Effective mass along ∇x from the ground state's density, in a square lattice with plane group p4mm

In the infinite continuum, H = −∇² + (∇²√ρ)/√ρ has ground state √ρ, where

ρ = 1 − 0.3 C₁ − 0.3 C₂
C₁ = cos x cos y
C₂ = cos 2x cos y + cos x cos 2y

For small k along ∇x the lowest band is φ|k|². Bound φ = m/m*, which is also a mean-field condensate's superfluid fraction at this density.

Bounds are rounded outwards (lower ones down, upper ones up). Percentages come from the printed numbers.

For periodic u, the state √ρ exp(iκ(x + u)) has energy κ²J, where J = ⟨ρ|∇(x + u)|²⟩ is a mean over the cell. The best u is exact to order κ², so φ = min J. Subdivision and a term-by-term estimate prove 0.1 ≤ ρ ≤ 1.46, so φ ≥ 0.1. By Cauchy–Schwarz, any conserved current also gives a lower bound. A uniform one gives φ ≥ 1/⟨1/ρ⟩ ≥ 0.87, and straight streamlines (Leggett) the mean of each line's harmonic mean, φ ≥ 0.90. At fixed x, ρ averages to 1, so no u(x) improves on φ ≤ 1.

Any u has a residual r = ∇·ρ∇(x + u), and correcting it would lower J by exactly ⟨r (−∇·ρ∇)⁻¹ r⟩. Replacing ρ there by its extremes puts the minimum between J − R/0.1 and J − R/1.46, where R = ⟨r (−∇²)⁻¹ r⟩. These 15 waves are needed, with −∇²f = tf:

wave | t | mean square
f₁ = sin x cos y | 2 | 1/4
f₂ = sin 2x cos y | 5 | 1/4
f₃ = sin x cos 2y | 5 | 1/4
f₄ = sin x | 1 | 1/2
f₅ = sin 2x | 4 | 1/2
f₆ = sin 2x cos 2y | 8 | 1/4
f₇ = sin 3x | 9 | 1/2
f₈ = sin 3x cos y | 10 | 1/4
f₉ = sin x cos 3y | 10 | 1/4
f₁₀ = sin 3x cos 2y | 13 | 1/4
f₁₁ = sin 2x cos 3y | 13 | 1/4
f₁₂ = sin 4x | 16 | 1/2
f₁₃ = sin 3x cos 3y | 18 | 1/4
f₁₄ = sin 4x cos 2y | 20 | 1/4
f₁₅ = sin 2x cos 4y | 20 | 1/4

∇x·∇C₁ = −f₁ and ∇x·∇C₂ = −2 f₂ − f₃. So u = 0 has r = 0.3 f₁ + 0.6 f₂ + 0.3 f₃ and R = 0.3²×(1/4)/2 + 0.6²×(1/4)/5 + 0.3²×(1/4)/5 ≈ 0.03375, giving 0.662 ≤ φ ≤ 0.977, which gains nothing from below. Next vary u in f₁, f₂ and f₃.

−∇·(C₁∇f₁) = (1/2) f₅ + f₆
−∇·(C₂∇f₁) = (1/4) f₂ − (1/4) f₃ + (1/4) f₄ + (3/4) f₇ + (5/4) f₁₀ + (5/4) f₁₁
−∇·(C₁∇f₂) = f₃ + (1/2) f₄ + (3/2) f₇ + 2 f₁₀
−∇·(C₂∇f₂) = (1/4) f₁ + (5/4) f₈ + (5/4) f₉ + 2 f₁₂ + (9/4) f₁₃ + (5/2) f₁₄
−∇·(C₁∇f₃) = f₂ + 2 f₁₁
−∇·(C₂∇f₃) = −(1/4) f₁ + (1/2) f₅ + (5/4) f₈ − (5/4) f₉ + (9/4) f₁₃ + (5/2) f₁₅

With coefficients c₁, c₂ and c₃, J = 1 − 0.15 c₁ − 0.3 c₂ − 0.15 c₃ + 0.5 c₁² − 0.0375 c₁c₂ + 0.0375 c₁c₃ + 1.25 c₂² − 0.15 c₂c₃ + 1.25 c₃². Near its minimum, u = 0.15 f₁ + 0.13 f₂ + 0.07 f₃ has J ≈ 0.9648 and
r = 0.0045 f₁ − 0.01775 f₂ − 0.02225 f₃ + 0.03075 f₄ + 0.033 f₅ + 0.045 f₆ + 0.09225 f₇ + 0.075 f₈ + 0.0225 f₉ + 0.13425 f₁₀ + 0.09825 f₁₁ + 0.078 f₁₂ + 0.135 f₁₃ + 0.0975 f₁₄ + 0.0525 f₁₅.
Then R ≈ 0.00247 (its largest parts being 19% from f₇, 19% from f₄ and 14% from f₁₀), so 0.940 ≤ φ ≤ 0.964. The best u has the symmetry of ∇x·∇ρ, and all such waves up to a cutoff give:

symmetrized waves in u | J ≤ | φ ≥ | φ ≤ | width/(1 − φ) | time
5 with t ≤ 5 | 0.965 | 0.944 | 0.963 | 48% | 0.8 ms
11 with t ≤ 13 | 0.9626 | 0.9520 | 0.9618 | 25% | 0.7 ms
25 with t ≤ 32 | 0.9611 | 0.9596 | 0.9610 | 3.6% | 0.8 ms
56 with t ≤ 72 | 0.96080 | 0.96064 | 0.96079 | 0.38% | 1 ms
124 with t ≤ 157 | 0.9607648 | 0.9607566 | 0.9607642 | 0.019% | 10 ms
273 with t ≤ 346 | 0.96076280 | 0.96076267 | 0.96076280 | 0.00033% | 12 ms

So 1.04083963 ≤ m*/m ≤ 1.04083978. Second order in ρ − 1 gives 1 − 0.03375, which is provably too high, by about 14% of 1 − φ.

Changing the modulation gives:

ρ | second order | certified φ
1 − 0.15 C₁ − 0.15 C₂ | 0.9916 | [0.9912, 0.9913]
1 + 0.15 C₁ + 0.15 C₂ | 0.9916 | [0.9916, 0.9917]
1 − 0.3 C₂ | 0.9775 | [0.9767, 0.9768]
1 − 0.3 C₁ | 0.9888 | [0.9886, 0.9887]